Boundary terms in a cluster bound for the attractive Hubbard model on the diamond chain at n = 1

Spin-½ electrons move on an infinite one-dimensional lattice with sites A, B and C in each cell. Each cell's bonds, with the far end's cell offset in brackets, are A–B, A–C, B–A(1), C–A(1). Coordination numbers are 4 for A, and 2 for B and C.

  H = −Σ_bonds t T_ij + Σ_sites (U/2) q_i²,

with T_ij = Σ_σ (c†_iσ c_jσ + h.c.) and q_i = n_i − 1. Here t = 1 and U = −4. There is n = 1 electron per site, and e is the ground-state energy per site.

Take the cluster A0 B0 C0 A1 B1 C1, with sites numbered 1 to 6 in that order. Sites are named by position, so B1 is site B of cell 1. Which equalities between the means of equivalent operators raise its lower bound on e most, starting from equal weights?

Bounds are rounded outwards (lower ones down, upper ones up), and a tiny safety margin can shift even round values. Gaps and percentages come from the printed numbers.

Averaging a ground state over the lattice's symmetries keeps its energy and gives equivalent terms equal means. The equivalent sites are B ~ C. So if a cluster operator h has the same total coefficient, for each type of term, as one cell of H, then 3e = ⟨h⟩, which is at least the lowest level λ of h over all sectors of particle number and Sᶻ. Particle–hole symmetry makes a chemical potential unnecessary. A cluster's means refer to the lowest state of h, or to a mixture if there are several. The cluster has the bonds 12 13 24 34 45 46. Equal weights give
  h = −(2/3)(T_12 + T_13 + T_24 + T_34 + T_45 + T_46) − (q_1² + q_2² + q_3² + q_4² + q_5² + q_6²),
and e ≥ −2.7931. The largest sector has 400 states. Some of the means that should agree are (uncertified)
  q_1² 0.752, q_4² 0.684;
  q_2² 0.809, q_5² 0.851;
  T_12 1.046, T_24 0.615, T_45 1.056.

Upper bounds come from trial states. Uncorrelated sites, filled at random so as to minimize just the on-site terms, have energy −2. A BCS state (on-site pair amplitudes up to 0.41) gives e ≤ −2.5634. Matrix-product states of bond dimension 16, 40 and 100 give e ≤ −2.5929, −2.6132 and −2.6158. A gap is the distance from a lower bound to −2.6158, relative to the energy −2 + 2.6158 = 0.6158 gained over the uncorrelated sites.

If operators F and G are equivalent in the lattice, a multiple of F − G may be added to h, and the best one forces ⟨F⟩ = ⟨G⟩. Below, operators are averaged over the permutations generated by (2 3)(5 6). We write Y_ij = Σ_σ (c†_iσ c_jσ + h.c.)(n_i,−σ − n_j,−σ)² and R_kij = c†_k↑ c†_k↓ (c_i↓ c_j↑ + c_j↓ c_i↑) + h.c. For the five types of operator whose means disagree most, among simple ones on up to three orbitals, imposing just the most violated relation gives
  Y_12 − Y_24, with mean 0.474: e ≥ −2.7616;
  T_45 − T_24, with mean 0.441: e ≥ −2.7698;
  q_5² T_46 − q_2² T_34, with mean 0.415: e ≥ −2.7655;
  q_2² T_45 − q_5² T_24, with mean 0.329: e ≥ −2.7795;
  q_2² T_46 − q_5² T_34, with mean 0.329: e ≥ −2.7795.
Each step below makes such trials and keeps the best, reoptimizing all coefficients. An arrow is a translation, and ~ another symmetry.
step | F | G | their sites | ⟨F⟩, ⟨G⟩ before | both after | lower bound | its rise as a share of the starting gap
1 | Y_12 | Y_24 | A0 B0 ~ B0 A1 | 0.909, 0.435 | 0.674 | −2.7616 | 18%
2 | q_1² | q_4² | A0 → A1 | 0.834, 0.656 | 0.708 | −2.7251 | 21%
3 | q_5² | q_2² | B1 → B0 | 0.884, 0.785 | 0.822 | −2.7081 | 10%
4 | R_456 | R_423 | A1 B1 C1 ~ A1 B0 C0 | 0.245, 0.118 | 0.144 | −2.7047 | 1.9%
5 | q_5² T_46 | q_2² T_13 | B1 A1 C1 → B0 A0 C0 | 0.797, 0.754 | 0.766 | −2.7028 | 1.1%
6 | q_1 T_23 | q_4 T_56 | A0 B0 C0 → A1 B1 C1 | −0.151, −0.278 | −0.200 | −2.7012 | 0.9%
7 | q_1 q_2 | q_2 q_4 | A0 B0 ~ B0 A1 | −0.223, −0.254 | −0.258 | −2.7009 | 0.2%
8 | T_45 | T_24 | A1 B1 ~ B0 A1 | 0.862, 0.851 | 0.855 | −2.7005 | 0.2%
9 | R_456 | R_123 | A1 B1 C1 → A0 B0 C0 | 0.171, 0.137 | 0.117 | −2.7001 | 0.2%

At step 3 the largest mismatch, 0.173 between q_5² T_34 and q_2² T_46, would have gained 0.0070, against 0.0170 for the one kept. Steps 1, 4, 5, 6, 7 and 9 bring in operators that h did not contain. Rounded to three decimals, the final certificate adds to h
  0.281(Y_12 − Y_24) + 0.653(q_1² − q_4²) + 1.729(q_5² − q_2²) + 0.098(R_456 − R_423) + 0.159(q_5² T_46 − q_2² T_13) + 0.082(q_1 T_23 − q_4 T_56) + 0.026(q_1 q_2 − q_2 q_4) + 0.343(T_45 − T_24) + 0.076(R_456 − R_123).
With 0, 1, 2, … electrons the lowest levels are about −6.00, −6.47, −7.80, −7.85, −8.100, −8.062, −8.100, −8.062, −8.100, −7.85, −7.80, −6.47, −6.00. The proved minimum gives e ≥ −8.1002/3 ≥ −2.7001.

Optimizing the weights of H's terms imposes 4 relations and gives −2.7108. Whole families, with S_i the spin at i, P_ij = c†_i↑ c†_i↓ c_j↓ c_j↑ + h.c., X_ij = Σ_σ (c†_iσ c_jσ + h.c.)(n_i,−σ − ½) and S_ij = ½ c†_i σ c_j + h.c. (σ being the Pauli matrices), add to that:
family | more relations | lower bound | share of that gap closed
+ Y_ij | 2 | −2.7009 | 10%
+ R_kij | 5 | −2.7023 | 8.9%
+ q_k T_ij | 5 | −2.7048 | 6.3%
+ q_k² S_i·S_j | 10 | −2.7050 | 6.1%
+ q_i² q_j² | 3 | −2.7051 | 6.0%
+ S_k·S_ij | 5 | −2.7072 | 3.8%
+ P_ij | 3 | −2.7073 | 3.7%
+ X_ij | 4 | −2.7074 | 3.6%
+ q_k² T_ij | 5 | −2.7077 | 3.3%
+ S_i·S_j | 3 | −2.7077 | 3.3%
+ q_i q_j | 3 | −2.7087 | 2.2%
+ the families on up to two orbitals together | 18 | −2.6995 | 12%
+ the families on up to three orbitals together | 48 | −2.6994 | 12%
The first eight families' largest mismatches at the optimized weights are Y_12 0.716 against Y_45 0.620; R_456 0.296 against R_123 0.014; q_1 T_23 0.015 against q_4 T_56 −0.208; q_1² S_2·S_3 −0.008 against q_4² S_5·S_6 −0.025; q_5² q_6² 0.686 against q_2² q_3² 0.666; S_4·S_56 −0.098 against S_1·S_23 −0.113; P_12 0.348 against P_45 0.244; X_56 −0.136 against X_23 −0.156.
The last row took 1 s from a warm start, and the nine chosen relations reach 99.3% of its gain over their starting point.

The gap 0.0836 of the best bound splits among the terms of H by the difference of their uncertified means:
term | coefficient per site | mean in the bound | in the best trial state | part of the gap
q_i² on A | −2/3 | 0.7006 | 0.7447 | −0.029
q_i² on B and C | −4/3 | 0.8192 | 0.8506 | −0.042
T_ij | −4/3 | 0.8550 | 0.7389 | 0.155

Result: −2.6994 ≤ e ≤ −2.6158, a gap of 14%. The lower bound comes from adding the families on up to three orbitals together, by a separate certificate that is not shown. The best mean-field energy found, −2.5634, is too high by 0.0524 to 0.1360.